Quenched free energy of dimers bound cooperatively to a disordered chain

Dimers cover pairs of neighbouring sites of an infinite chain without overlapping. A step adds a site, with weight v if it is empty or u if a dimer starts there, times x if that dimer touches the one before. Steps are independently of type A with (u, v) = (5, 1) or B with (u, v) = (1, 5), equally likely, and x = 4 throughout. Bound γ = lim ⟨ln Z⟩/N = −βf per step.

Bounds are rounded outwards (lower ones down, upper ones up), as are the least and greatest ratios below. Gaps come from the printed numbers.

The state is the last site: empty, a dimer's start or its end. From the old state (row) to the new (column), the transfer matrices are A = [1 5 0; 0 0 1; 1 20 0] and B = [5 1 0; 0 0 1; 5 4 0].

By Jensen, averaging Z itself bounds γ from above: (1/2)A + (1/2)B = [3 3 0; 0 0 1; 3 12 0] has the characteristic polynomial λ³ − 3λ² − 12λ + 27 and top eigenvalue 4.3313, so γ ≤ 1.4659. Multiplying each type's matrix by some c > 0 only adds ⟨ln c⟩ to γ, but can improve this annealed bound (Morita). Annealing shifts the types' frequencies to 0.482 and 0.518, and c = (14, 13) counters that. It gives [79 83 0; 0 0 27; 79 332 0]/2, with eigenvalue 58.4075, and subtracting (1/2) ln 14 + (1/2) ln 13 leaves γ ≤ 1.4655. Such weights on runs of 2, 3 and 4 steps give 1.4639, 1.4607 and 1.4603. From below, ln Z is convex in the entries' logarithms, so each entry may be replaced by its geometric mean: [2.236 2.236 0; 0 0 1; 2.236 8.944 0] has eigenvalue 3.5647, and γ ≥ 1.2710.

End the product of matrices with the column e = (2, 1, 4), which doesn't change γ. A step M after the k steps W multiplies Z by a weighted mean of the ratios of WMe's components to We's, whatever came earlier. So the mean logarithms of the least and greatest ratio bound γ.
k = 0: Ae = (7, 4, 22): 7/2 to 11/2; Be = (11, 4, 14): 7/2 to 11/2. So ln(7/2) ≤ γ ≤ ln(11/2), or 1.252 ≤ γ ≤ 1.705.
k = 1: AAe = (27, 22, 87): 27/7 to 11/2; ABe = (31, 14, 91): 7/2 to 31/7; BAe = (39, 22, 51): 39/11 to 11/2; BBe = (59, 14, 71): 7/2 to 59/11. So (1/4) ln(27/7) + (1/2) ln(7/2) + (1/4) ln(39/11) ≤ γ ≤ (1/2) ln(11/2) + (1/4) ln(31/7) + (1/4) ln(59/11), or 1.280 ≤ γ ≤ 1.645.
k = 2: AAAe = (137, 87, 467): 87/22 to 467/87; AABe = (101, 91, 311): 311/87 to 91/22; ABAe = (149, 51, 479): 51/14 to 479/91; ABBe = (129, 71, 339): 339/91 to 71/14; BAAe = (157, 87, 223): 87/22 to 223/51; BABe = (169, 91, 211): 91/22 to 13/3; BBAe = (217, 51, 283): 51/14 to 283/71; BBBe = (309, 71, 351): 351/71 to 309/59. So 1.367 ≤ γ ≤ 1.546.
k = 3: AAAAe = (572, 467, 1877): 4.019 to 467/87; AAABe = (556, 311, 1921): 311/87 to 4.114; AABAe = (404, 479, 1169): 3.758 to 479/91; AABBe = (484, 339, 1549): 339/91 to 4.981; ABAAe = (592, 223, 1897): 3.960 to 223/51; ABABe = (624, 211, 1989): 211/51 to 624/149; ABBAe = (472, 283, 1237): 3.648 to 283/71; ABBBe = (664, 351, 1729): 351/71 to 664/129; BAAAe = (772, 467, 1033): 4.632 to 467/87; BAABe = (596, 311, 869): 311/87 to 869/223; BABAe = (796, 479, 949): 949/211 to 479/91; BABBe = (716, 339, 929): 339/91 to 929/211; BBAAe = (872, 223, 1133): 4.003 to 223/51; BBABe = (936, 211, 1209): 211/51 to 936/217; BBBAe = (1136, 283, 1289): 3.672 to 283/71; BBBBe = (1616, 351, 1829): 351/71 to 5.230. The unrounded ratios give 1.395 ≤ γ ≤ 1.528.

Gaps are relative to the plain annealed bound's excess over the last row's midpoint, 0.0064.
k | sequences | γ ≥ | γ ≤ | gap | time
3 | 16 | 1.395 | 1.528 | 2078% | <0.01 s
4 | 32 | 1.412 | 1.502 | 1406% | <0.01 s
5 | 64 | 1.429 | 1.492 | 984% | <0.01 s
6 | 128 | 1.436 | 1.480 | 688% | <0.01 s
7 | 256 | 1.445 | 1.475 | 469% | <0.01 s
8 | 512 | 1.448 | 1.470 | 344% | <0.01 s
10 | 2,048 | 1.454 | 1.465 | 172% | 0.01 s
12 | 8,192 | 1.4569 | 1.4618 | 77% | 0.05 s
14 | 32,768 | 1.4582 | 1.4606 | 38% | 0.2 s
16 | 131,072 | 1.4588 | 1.4601 | 20% | 0.7 s
18 | 524,288 | 1.45919 | 1.45974 | 8.6% | 3 s

The periodic chain AB = [5 1 5; 5 4 0; 5 1 20] grows at 1.5368 per step, above γ. Long pure stretches, with eigenvalues 4.6238 and 5.2155, give 1.5914, above γ.